Weighted Anderson clusters for the spin-1 Heisenberg ladder with unequal legs, and with four-spin exchange

Each cell n ∈ ℤ has spins aₙ and bₙ of length 1 (ħ = 1), and

H = Σₙ [aₙ·aₙ₊₁ + 1.5 bₙ·bₙ₊₁ + 0.5 aₙ·bₙ + (aₙ·bₙ₊₁)(bₙ·aₙ₊₁)].

Bound the ground-state energy per cell, e, by sharing each coupling among its copies in a finite cluster, equally and then optimally.

Gaps come from the printed, rounded bounds.

If the translates of K add up to H, then e is at least K's lowest level. All bounds are verified and rounded outwards. On the consecutive sites a₁, b₁, a₂, b₂ (written a₁…b₂), equal shares give

K = a₁·a₂ + (3/2) b₁·b₂ + (1/4) (a₁·b₁ + a₂·b₂) + (a₁·b₂)(b₁·a₂).

For total spin 0, with a₁ + b₁ of length 0, 1 or 2, the matrix is [[1/3, −2√3, √5/3], [−2√3, 1/4, −3√15/4], [√5/3, −3√15/4, −7/12]]. The sectors of K begin at −4.0724 for total spin 0 (3 multiplets), −3.981 for 1 (6), −3.037 for 2 (6), −0.651 for 3 (3) and 4 for 4 (1). The lowest is a root of 4λ³ − 85λ − 76. So e ≥ −4.073.

On b₁…b₃, equal shares give

K = a₂·a₃ + (3/4) (b₁·b₂ + b₂·b₃) + (1/4) (a₂·b₂ + a₃·b₃) + (a₂·b₃)(b₂·a₃).

The lowest sectors of K begin at −4.0591 for total spin 0 (6 multiplets), −3.995 for 1 (15), −3.646 for 2 (15) and −2.510 for 3 (10). So e ≥ −4.060.

The lowest multiplet has ⟨b₁·b₂⟩ = −1.60 and ⟨b₂·b₃⟩ = −0.88; ⟨a₂·b₂⟩ = −0.41 and ⟨a₃·b₃⟩ = −0.51. To first order, moving part of a positive coupling to a copy with a higher mean raises the level. Optimizing and rounding gives

K = a₂·a₃ + 0.25 b₁·b₂ + 1.25 b₂·b₃ + 0.5 a₂·b₂ + (a₂·b₃)(b₂·a₃).

The lowest sectors of K begin at −3.838 for total spin 0, −3.829 for 1, −3.737 for 2 and −3.007 for 3. So e ≥ −3.838. This cluster's −3.830 in the table below uses the shares before rounding.

Matrix-product states of bond dimension χ give e ≤ −3.052 (χ = 2), −3.253 (χ = 4), −3.314 (χ = 8), −3.345 (χ = 16), −3.356 (χ = 32) and −3.358 (χ = 48). For 7 of the 11 clusters tried, picked by their results, the table has the lower bound with equal shares, that level's total spin, and the bound with optimized shares. A gap is the distance to −3.358 as a fraction of |e| ≈ 3.358.

cluster | spins | states | equal shares | total spin | gap | optimized | gap | time
a₁…b₂ | 4 | 81 | −4.073 | 0 | 21% | −4.073 | 21% | 0.02 s
b₁…b₃ | 5 | 243 | −4.060 | 0 | 21% | −3.830 | 14% | 0.04 s
a₁…b₃ | 6 | 729 | −3.655 | 1 | 8.8% | −3.598 | 7.1% | 0.06 s
b₁…b₄ | 7 | 2187 | −3.728 | 0 | 11% | −3.558 | 6.0% | 0.3 s
a₁…b₄ | 8 | 6561 | −3.600 | 0 | 7.2% | −3.546 | 5.6% | 2 s
a₁…a₅ | 9 | 19683 | −3.639 | 1 | 8.4% | −3.513 | 4.6% | 3 s
b₁…b₅ | 9 | 19683 | −3.625 | 0 | 8.0% | −3.490 | 3.9% | 3 s

So −3.490 ≤ e ≤ −3.358. The lower bound comes from the row b₁…b₅, whose shares are listed below. Optimized, a₁…b₃ already beats the −3.600 of eight spins with equal shares. On b₁…b₄ optimizing gains 0.170. With the rest kept equal, reweighting aₙ·aₙ₊₁ alone recovers 7% of the unrounded gain; bₙ·bₙ₊₁ alone, 87%; aₙ·bₙ alone, 16%; (aₙ·bₙ₊₁)(bₙ·aₙ₊₁) alone, 2% (separate gains need not add up).

On b₁…b₅, the rounded shares below, listed from left to right, prove e ≥ −3.490. At the optimum, some state of the lowest level gives all copies of a term one mean. The means are uncertified.

term | copies' means at equal shares | new shares | common mean at the optimum | trial state
aₙ·aₙ₊₁ | −1.42, −1.03, −1.13 | 0.29, 0.49, 0.22 | −1.286 | −1.208
bₙ·bₙ₊₁ | −1.73, −0.82, −1.22, −1.37 | 0.14, 0.52, 0.58, 0.26 | −1.262 | −1.220
aₙ·bₙ | −0.35, −0.41, −0.38, −0.85 | 0.11, 0.18, 0.17, 0.04 | −0.500 | −0.505
(aₙ·bₙ₊₁)(bₙ·aₙ₊₁) | −0.32, −0.31, −0.15 | 0.35, 0.46, 0.19 | −0.061 | −0.068

Periodic rings have the uncertified energies per cell −3.5387 for 4 cells (below [−3.490, −3.358]) and −3.2924 for 5 (above).

With coupling J on (aₙ·bₙ₊₁)(bₙ·aₙ₊₁), the cluster b₁…b₃ has these rounded best shares. The upper bounds use χ ≤ 16.

J | equal-share bound | shares of bₙ·bₙ₊₁ | aₙ·bₙ | e ≥ | e ≤
0.25 | −4.233 | 0.7, 0.8 | 0.4, 0.1 | −4.217 | −3.635
0.5 | −4.058 | 0.6, 0.9 | 0.4, 0.1 | −4.020 | −3.480
1.5 | −4.511 | 0.25, 1.25 | 0.5, 0 | −4.253 | −3.481
2 | −5.317 | 0.25, 1.25 | 0.5, 0 | −4.700 | −3.786